Three electrons on a sphere around a monopole

Three electrons move on a continuous sphere of radius R = 8 bohr, pierced evenly by three flux quanta (all Landau levels, no Zeeman term). In units of R and ħ²/mR², and with kinetic momenta π, H = Σ½πᵢ² + ΣV over three pairs, with V = 8/r along the chord r. E is the lowest level with S = 1/2, L = 1/2.

Bounds are rounded outwards (lower ones down, upper ones up). Gaps come from the printed numbers.

Shells l = 3/2, 5/2, 7/2, 9/2, … have energies 0.75, 3.25, 6.75, 11.25, … This symmetry first occurs in the configuration (3/2)³, and has 1, 2, 2, 1, 1, 4, 2, … multiplets at kinetic energies 2.25, 4.75, 7.25, 8.25, 9.75, 10.75, 13.25, … So r ≤ 2 gives E ≥ 2.25 + 3 × 4 = 14.25.

In Legendre polynomials 1/r = ΣPₖ and r = 4/3 − (4/5)P₁ − (4/21)P₂ − (4/45)P₃ − … By exchange symmetry and angular momentum J, that state and the first of some other symmetries have these numbers of pairs.
pair | J | ⟨1/r⟩ = ⟨P₀⟩ + ⟨P₁⟩ + … | ⟨r⟩ | S = 1/2, L = 1/2 | S = 3/2, L = 3/2 | S = 1/2, L = 3/2 | S = 1/2, L = 5/2
(3/2)², antisymmetric | 0 | 1 − 3/5 + 1/5 − 1/35 = 4/7 | 16/9 | 0 | 1/2 | 5/4 | 0
(3/2)², antisymmetric | 2 | 1 − 3/25 − 3/25 − 1/175 = 132/175 | 2288/1575 | 3/2 | 5/2 | 1/4 | 3/2
(3/2)², symmetric | 1 | 1 − 11/25 + 1/25 + 3/175 = 108/175 | 176/105 | 3/2 | 0 | 9/20 | 7/10
(3/2)², symmetric | 3 | 1 + 9/25 + 1/25 + 1/1225 = 1716/1225 | 2288/2205 | 0 | 0 | 21/20 | 4/5
For S = 1/2, L = 1/2, first order is 2.25 + 8 × (1.13143 + 0.92571), so E ≤ 18.708. Bazley's V ≥ Π(ΠV⁻¹Π)⁻¹Π, with Π projecting on this configuration, puts 1/⟨r⟩ for ⟨1/r⟩, giving 2.25 + 8 × (1.03256 + 0.89489) ≈ 17.670, but the untouched levels start at 4.75, so only that much is proved.

Projecting V + c on all products under a kinetic cut leaves the others above cut − 3c. For example 1/(V + 5.5) ≈ 0.0837 − 0.0311P₁ − 0.0147P₂ − 0.00846P₃ − … Against Rayleigh–Ritz there, relative to the Coulomb shift 15.7:
cut | multiplets | c | lower | upper | gap | time
8.25 | 5 | 0 | 8.250 | 18.113 | 63% | 30 ms
13.25 | 11 | 0 | 13.250 | 18.012 | 30% | 60 ms
21.25 | 26 | 1 | 17.9806 | 17.9840 | 0.022% | 0.22 s
34.75 | 60 | 5.5 | 17.98186 | 17.98271 | 0.0054% | 1.7 s
At the last cut c = 0 would give 17.98161. Altogether 17.98186 ≤ E ≤ 17.98271. In the trial state's main configurations, the projected (and trial) state has weight 0.905 (0.904) in (3/2)³, 0.046 (0.047) in (3/2)(5/2)², 0.038 (0.038) in (3/2)²(5/2), 0.007 (0.007) in (3/2)(5/2)(7/2) and 0.002 (0.002) in (3/2)²(7/2), and its pairs average P₁ ≈ −0.356 (−0.356), P₂ ≈ −0.062 (−0.062) and P₃ ≈ 0.063 (0.063).

The same method encloses those other symmetries' lowest levels.
symmetry | first in | first order | lowest level | against E
S = 3/2, L = 3/2 | (3/2)³ | 2.25 + 8 × (0.28571 + 1.88571) ≈ 19.621 | [18.3944, 18.3955] | 0.41169 to 0.41364 above
S = 1/2, L = 3/2 | (3/2)³ | 2.25 + 8 × (0.71429 + 0.18857 + 0.27771 + 1.47086) ≈ 23.461 | [18.9088, 18.9117] | 0.92609 to 0.92984 above
S = 1/2, L = 5/2 | (3/2)³ | 2.25 + 8 × (1.13143 + 0.43200 + 1.12065) ≈ 23.723 | [19.2308, 19.2331] | 1.24809 to 1.25124 above